Building a superpotential for a Coulomb potential with an exponential well, one function at a time

In the continuum in three dimensions, H = −½∇² + V(r) in atomic units, with V(r) = −1/r − 0.5e^(−r). Bound the lowest level E with ℓ = 0 and with ℓ = 1 by factorizing H. Errors are relative to the binding energy.

Bounds are rounded outwards (lower ones down, upper ones up). Errors come from the printed numbers, unless stated otherwise.

For ℓ = 0 and any φ(r), let A = d/dr − 1/r + φ. On reduced radial functions H = ½A†A + L, where L = V + ½(φ′ + 2φ/r − φ²), so E ≥ inf L (Barta), as A†A ≥ 0. If the solution of Au = 0 has a finite norm and energy, it gives the upper bound ⟨L⟩. Maximizing inf L is a convex problem. Of 27 candidate terms, each step adds the one that does best and can be rounded and proved in interval arithmetic, with near ties going to the shorter formula. A few of the others, picked by rank, are compared with it, using unrounded and uncertified optima. The tables give each step's bounds, L at a few radii, and the time to round and prove the lower bound. Errors are measured from the middle of the node count's interval.

1. Alone, a constant leaves an error of 6.1%. Using 1/(5 + r) instead would make it 3.5 times as large, and using e^(−0.2r) instead would make it 3.9 times as large. With φ = 1.16, L = 0.16/r − 0.6728 − 0.5e^(−r) ≥ −0.699, tightest at r ≈ 0.88. Here u = r exp(−1.16r).
2. Adding r e^(−0.5r) removes 93% of the error. That gain would be 96% as large with r/(4 + r²), 68% with r/√(1 + r²) and under 1% with 1/r. With φ = 1.004 + 0.2082r e^(−0.5r), L = 0.004/r − 0.504008 + 0.3123e^(−0.5r) − 0.2610828r e^(−0.5r) − 0.5e^(−r) − 0.02167362r²e^(−r) ≥ −0.6614, tightest at r ≈ 0.36 and 1.4. Here u = r exp(−1.004r + 0.8328e^(−0.5r) + 0.4164r e^(−0.5r)).
3. Adding 1/(1 + r) removes 71% of the error. That gain would be 95% as large with r e^(−0.25r²), 45% with r e^(−0.2r) and under 1% with 1/r. With φ = 1.14 + 0.1045r e^(−0.5r) − 0.14/(1 + r), L = 0.14/r − 0.6498 − 0.14/(r(1 + r)) + 0.1596/(1 + r) + 0.15675e^(−0.5r) − 0.145255r e^(−0.5r) + 0.0602/(1 + r)² + 0.01463r e^(−0.5r)/(1 + r) − 0.5e^(−r) − 0.005460125r²e^(−r) ≥ −0.65952, tightest at r ≈ 0.90 and 2.1.
4. Adding r e^(−4r²) removes 53% of the error. That gain would be 98% as large with 1/√r. With φ = 1.148 + 0.097r e^(−0.5r) − 0.148/(1 + r) − 0.0074r e^(−4r²), φ′ = 0.0485(2 − r)e^(−0.5r) + 0.148/(1 + r)² + 0.0074(8r² − 1)e^(−4r²) and L ≥ −0.65912, tightest at r ≈ 0.34 and 1.1.
5. Adding 1/√r removes 45% of the error. That gain would be 99% as large with 1/r. With φ = 1.144 + 0.1011r e^(−0.5r) − 0.147/(1 + r) − 0.0034r e^(−4r²) + 0.00064/√r, φ′ = 0.05055(2 − r)e^(−0.5r) + 0.147/(1 + r)² + 0.0034(8r² − 1)e^(−4r²) − 0.00032/r^(3/2) and L ≥ −0.65896, tightest at r ≈ 0.42, 0.94 and 2.2.

A validated node count gives −0.658765333 < E < −0.658765332.
step | lower | error | upper | error | L(0.2) | L(0.59) | L(1.2) | L(2) | L(4) | time
1 | −0.699 | 6.1% | −0.65781 | 0.15% | −0.282 | −0.679 | −0.690 | −0.660 | −0.642 | 6 ms
2 | −0.6614 | 0.40% | −0.658682 | 0.013% | −0.6587 | −0.6607 | −0.6612 | −0.6586 | −0.6176 | 30 ms
3 | −0.65952 | 0.11% | −0.6587641 | 0.00019% | −0.65012 | −0.65884 | −0.65940 | −0.65949 | −0.65406 | 70 ms
4 | −0.65912 | 0.054% | −0.65876495 | 0.000058% | −0.65763 | −0.65843 | −0.65909 | −0.65892 | −0.65555 | 0.1 s
5 | −0.65896 | 0.030% | −0.65876474 | 0.000090% | −0.65817 | −0.65888 | −0.65885 | −0.65890 | −0.65471 | 0.2 s

Refitting without one term multiplies the final unrounded error by 100 (a constant), 99 (r e^(−0.5r)), 13 (1/(1 + r)), 2.0 (r e^(−4r²)) and 1.9 (1/√r). At step 2 the dual optimum (uncertified), the lowest-energy distribution that these terms can't rule out, puts probabilities 0.1996 and 0.8004 at r ≈ 0.3634 and 1.376. Its ⟨r⟩ ≈ 1.17 and ⟨V⟩ ≈ −1.30 compare with the true 1.30 and −1.30.

For ℓ = 1, L = V + ½(φ′ + 4φ/r − φ²).

1. Alone, 1/(10 + r) leaves an error of 12%. Using e^(−0.1r) instead would make it 1.4 times as large, and using a constant instead would make it 1.9 times as large. With φ = 8/(10 + r), L = −1/r + 16/(r(10 + r)) − 36/(10 + r)² − 0.5e^(−r) ≥ −0.161, tightest at r ≈ 3.0. Here u = r² (10 + r)⁻⁸.
2. Adding a constant removes 88% of the error. That gain would be 97% as large with r/√(100 + r²). With φ = 2.6/(10 + r) + 0.411, L = −0.178/r − 0.0844605 + 5.2/(r(10 + r)) − 1.0686/(10 + r) − 4.68/(10 + r)² − 0.5e^(−r) ≥ −0.1464, tightest at r ≈ 5.7. Here u = r² (10 + r)^(−2.6) exp(−0.411r).
3. Adding r/(4 + r²) removes 85% of the error. That gain would be 58% as large with r/√(1 + r²). With φ = 0.62/(10 + r) + 0.483 + 0.3145r/(4 + r²), L = −0.034/r − 0.1166445 + 1.24/(r(10 + r)) − 0.29946/(10 + r) + 0.78625/(4 + r²) − 0.1519035r/(4 + r²) − 0.5022/(10 + r)² − 0.19499r/((10 + r)(4 + r²)) − 0.5e^(−r) − 0.363955125r²/(4 + r²)² ≥ −0.14462, tightest at r ≈ 1.1, 2.2 and 5.0.

A validated node count gives −0.14431547 < E < −0.14431546.
step | lower | error | upper | error | L(0.9) | L(2.3) | L(4) | L(6.3) | L(10) | time
1 | −0.161 | 12% | −0.1410 | 2.3% | 0.014 | −0.157 | −0.157 | −0.139 | −0.110 | 10 ms
2 | −0.1464 | 1.4% | −0.144247 | 0.047% | −0.0929 | −0.1460 | −0.1455 | −0.1462 | −0.1414 | 30 ms
3 | −0.14462 | 0.21% | −0.1443107 | 0.0033% | −0.14406 | −0.14460 | −0.14452 | −0.14435 | −0.14144 | 40 ms

At step 3 the dual optimum (uncertified), the lowest-energy distribution that these terms can't rule out, puts probabilities 0.061, 0.200 and 0.739 at r ≈ 1.12, 2.21 and 4.98. Its ⟨r⟩ ≈ 4.19 and ⟨V⟩ ≈ −0.317 compare with the true 4.29 and −0.318.

These factorizations alone put the excitation energy between 0.51414 and 0.51465.